Vibrational levels v = 0 to 7 of ³²S³⁷Cl

The ²Π state of ³²S³⁷Cl, not rotating and with electron spin ignored, is modelled in cm⁻¹ on the whole line by

H = −2.517 d²/dx² + V, V = 31130y² − 600y³ + 1400y⁴ − 500y⁵, y = 1 − e⁻ˣ < 1.

Here x = 1.6(r − 1.994) for a bond length r in Å, and the reduced mass 17.144 u gives the kinetic coefficient K = 2.517. V was fitted to CCSD(T)/def2-TZVPP energies from 1.78 to 2.33 Å (rms error 0.5 cm⁻¹ about its unrounded minimum) and made to keep a single well outside that range; the rounded numbers define H.

Enclose the eigenvalues E₀ < … < E₇. Could a single Morse curve have these 8 levels? All claims are about this model, not about experiment.

Bounds, including derived ones and any figure marked "at least", are rounded outwards (lower ones down, upper ones up). Unless stated otherwise, widths and differences come from the printed numbers.

A lower bound on E₇ from a trial function needs one on E₈ first. The Morse curve M = 31200(y − 0.0006)² − 5 lies under V, since V − M ≈ 4.989 + 37.44y − 70y² − 600y³ + 1400y⁴ − 500y⁵ is never negative for y ≤ 1 (Sturm's theorem). Its levels, 560.1292(v + ½) − 2.517(v + ½)² − 5, are lower bounds by the min–max principle: E₀ ≥ 274.4, E₁ ≥ 829.5, E₂ ≥ 1379.5, E₃ ≥ 1924.6, E₄ ≥ 2464.6, E₅ ≥ 2999.5, E₆ ≥ 3529.4, E₇ ≥ 4054.3 and E₈ ≥ 4574.2.

As trial functions take φ_v = exp(−(110.91 − v)x − 111.5e⁻ˣ) L_v^(221.82 − 2v)(223e⁻ˣ), with L a Laguerre polynomial. They are the eigenfunctions of a Morse curve close to 31292(y − 0.000807)², and their mean energies ε and variances σ² are rational. Kato's inequalities, ε − σ²/(β − ε) ≤ E_v ≤ ε + σ²/(ε − α) for E_(v−1) ≤ α < ε < β ≤ E_(v+1), pass each level's best bound so far to its neighbour. Going down, the first step is 4062.1212 − 54.65/(4574.2 − 4062.1212) for E₇. Going up from E₀ ≤ 279.376, the first step is 834.3551 + 19.14/554.9791 for E₁.

v | ε | σ² | lower | upper
0 | 279.3753 | 8.629 | 279.359 | 279.376
1 | 834.3551 | 19.14 | 834.320 | 834.390
2 | 1384.4836 | 21.63 | 1384.443 | 1384.523
3 | 1929.7538 | 19.96 | 1929.716 | 1929.791
4 | 2470.1592 | 18.18 | 2470.125 | 2470.193
5 | 3005.6932 | 20.49 | 3005.654 | 3005.732
6 | 3536.3493 | 31.20 | 3536.289 | 3536.409
7 | 4062.1212 | 54.65 | 4062.014 | 4062.226

Lehmann's method uses all functions at once: if (H − λ)(H − 4574.2) is negative on a j-dimensional space, at least j levels lie between λ and 4574.2, and as at most 8 lie below that, E_(8−j) > λ. Take exp(−(103.91 + k)x − 111.5e⁻ˣ) for k = 0, …, N − 1, which span φ₀ to φ₇ at N = 8. With Ritz values from above, the widths for some of the levels, in parts per million of the fundamental (555.0 cm⁻¹), are as follows. The first row is the table above, and the others are taken before rounding. Only the first row's time includes optimizing the exponents.

functions | E₀ | E₁ | E₃ | E₅ | E₆ | E₇ | time
one each | 31 | 130 | 140 | 140 | 220 | 380 | 800 ms
N = 8 | <0.001 | 0.0012 | 0.61 | 16 | 40 | 160 | 8 ms
N = 12 | <0.001 | <0.001 | <0.001 | <0.001 | 0.0022 | 0.057 | 10 ms
N = 16 | <0.001 | <0.001 | <0.001 | <0.001 | <0.001 | <0.001 | 10 ms

For v = 2, 3 and 4, ε is provably below E_v (by up to 0.0032), so the mean alone would have been a false upper bound. The best of these enclosures for ³²S³⁷Cl, rounded outwards, are:

v | E_v | E_v − 2E_(v−1) + E_(v−2)
0 | [279.36095, 279.36096] | –
1 | [834.34991, 834.34992] | –
2 | [1384.48432, 1384.48433] | [−4.85457, −4.85453]
3 | [1929.75703, 1929.75704] | [−4.86172, −4.86168]
4 | [2470.16106, 2470.16107] | [−4.86870, −4.86866]
5 | [3005.68962, 3005.68963] | [−4.87549, −4.87545]
6 | [3536.33609, 3536.33610] | [−4.88211, −4.88207]
7 | [4062.09404, 4062.09405] | [−4.88854, −4.88850]

A Morse spectrum has equal second differences, so these levels are not one. Extrapolating it from the lowest three gives 21E₂ − 35E₁ + 15E₀ for v = 7. That lies in [4062.33777, 4062.33848], and is too high by at least 0.24 cm⁻¹.

Gaps and ratios use the printed bounds unless stated. Intermediate decimals and uncertified values are each rounded from full precision.